Young-diagram inequalities for the SU(4) chain of corner-sharing pentagons

For each n ∈ ℤ, the sites aₙ, bₙ, cₙ and dₙ have four states (colours), P swaps two sites, and

H = Σₙ [P(aₙ, bₙ) + P(bₙ, dₙ) + P(dₙ, aₙ₊₁) + P(aₙ, cₙ) + P(cₙ, aₙ₊₁)].

Bound the ground-state energy per cell, e, in exact rationals.

Bounds and percentage ranges are rounded outwards (lower ends down, upper ends up). The gap and percentages come from the printed bounds.

Averaged over n, let x = ⟨P(aₙ, bₙ) + P(dₙ, aₙ₊₁)⟩/2, y = ⟨P(bₙ, dₙ)⟩ and z = ⟨P(aₙ, cₙ) + P(cₙ, aₙ₊₁)⟩/2, so that e = 2x + y + 2z. A block here is two groups of sites, with one coupling inside each and one between them. The sum P(A) of all swaps in a group equals Σ(column − row) over the boxes of its Young diagram, which has at most four rows and is written by row lengths. The swaps across are P(A; B) = P(A ∪ B) − P(A) − P(B), and α⊗β → γ gives the diagrams of A, B and A ∪ B. A block's lowest level, averaged over its images under the lattice's symmetries, is a linear inequality on the means, and a linear program combines these.

Single bonds give x ≥ −1, y ≥ −1 and z ≥ −1, so e ≥ −2 − 1 − 2 = −5. Such blocks of three or four gain nothing in x, y and z alone.

Blocks of five sites:
- P(c₁, d₁, b₂, c₂; a₂) is least for [211]⊗[1] → [2111], at −5 + 2 = −3, so x + z ≥ −3/2 (the last optimum had −2).
Then e = 2(x + z) + y ≥ −3 − 1 = −4. An optimal point is x = −1, y = −1, z = −1/2. Such blocks of six gain nothing in x, y and z alone.

Bring in the uncoupled p = ⟨P(aₙ, dₙ) + P(bₙ, aₙ₊₁)⟩/2 and q = ⟨P(aₙ, aₙ₊₁)⟩, which must cancel in the end:
- 2P(a₁, d₁; b₁) − P(a₁, d₁) is least for [11]⊗[1] → [111], at 2(−3 + 1) − (−1) = −3, tied with [2]⊗[1] → [21], so 2x + 2y − p ≥ −3.
- P(b₁, c₁, d₁, b₂, c₂; a₂) is least for [221]⊗[1] → [2211], at −5 + 2 = −3, tied with [311]⊗[1] → [3111], so 2x + 2z + p ≥ −3.
- P(a₁, c₁, d₁, b₂, c₂; a₂) is least for [221]⊗[1] → [2211], at −5 + 2 = −3, tied with [311]⊗[1] → [3111], so 2x + 2z + q ≥ −3.
- 2P(a₁, a₂; c₁) − P(a₁, a₂) is least for [11]⊗[1] → [111], at 2(−3 + 1) − (−1) = −3, tied with [2]⊗[1] → [21], so 4z − q ≥ −3.
Then e = (2/5)(2x + 2y − p) + (2/5)(2x + 2z + p) + (1/5)(2x + 2z + q) + (1/5)y + (1/5)(4z − q) ≥ −6/5 − 6/5 − 3/5 − 1/5 − 3/5 = −19/5 = −3.8. An optimal point is x = −3/5, y = −1, z = −4/5, p = −1/5, q = −1/5.

All two-group blocks of up to six among seven consecutive sites (ordered a₁, b₁, c₁, d₁, a₂, …), with 15 unknowns, stay at −19/5. The uncoupled p and q were picked with hindsight, by trying subsets of the means in this program's certificate.

From above, take products of antisymmetrized blocks. A swap is −1 inside one, and between blocks its mean is the chance of equal colours. Periods of 1, 2 and 3 cells were searched.
- Single sites, repeated every cell: give colour 1 to a₁, colour 2 to b₁, c₁ and colour 3 to d₁. Then x = 0, y = 0 and z = 0, so e ≤ 0.
- Pairs, repeated every cell: antisymmetrize a₁c₁ in colours {1, 2} and b₁d₁ in colours {3, 4}. Then x = 0, y = −1 and z = (−1 + 1/2)/2 = −1/4, so e ≤ −3/2 = −1.5.
- Up to four sites, repeated every cell: antisymmetrize a₁b₁c₁d₁ in a singlet. Then x = (−1 + 1/4)/2 = −3/8, y = −1 and z = (−1 + 1/4)/2 = −3/8, so e ≤ −5/2 = −2.5.

Numerically, weighted clusters of 8 sites certify e ≥ −3.361 (0.6 s for the best cluster tried), and a matrix-product state of bond dimension 32 certifies e ≤ −3.252 (10 s). The gap between the rational bounds −19/5 and −5/2 is 1.30, about 29% of the best upper bound's depth below the infinite-temperature energy of 1.25. By the numerical bounds, the rational lower bound's own error is 33 to 43% of that gap.

The matrix-product state has x = −0.690, y = −0.730, z = −0.571, p = 0.010 and q = 0.296 (uncertified). Its excess over −19/5 is the sum of each inequality's slack times its multiplier:

inequality | slack | multiplier | product
2x + 2y − p ≥ −3 | 0.150 | 2/5 | 0.060
2x + 2z + p ≥ −3 | 0.488 | 2/5 | 0.195
2x + 2z + q ≥ −3 | 0.774 | 1/5 | 0.155
y ≥ −1 | 0.270 | 1/5 | 0.054
4z − q ≥ −3 | 0.420 | 1/5 | 0.084

These products, from the rounded means, add up to 0.548.

With coupling J on the z bonds, e = 2x + y + 2Jz. Leaving out the uncoupled pairs, the inequalities above give:

J | optimal x, y, z | e ≥
0 to 1 | −1, −1, −1/2 | −3 − J
1 to 4 | −1/2, −1, −1 | −2 − 2J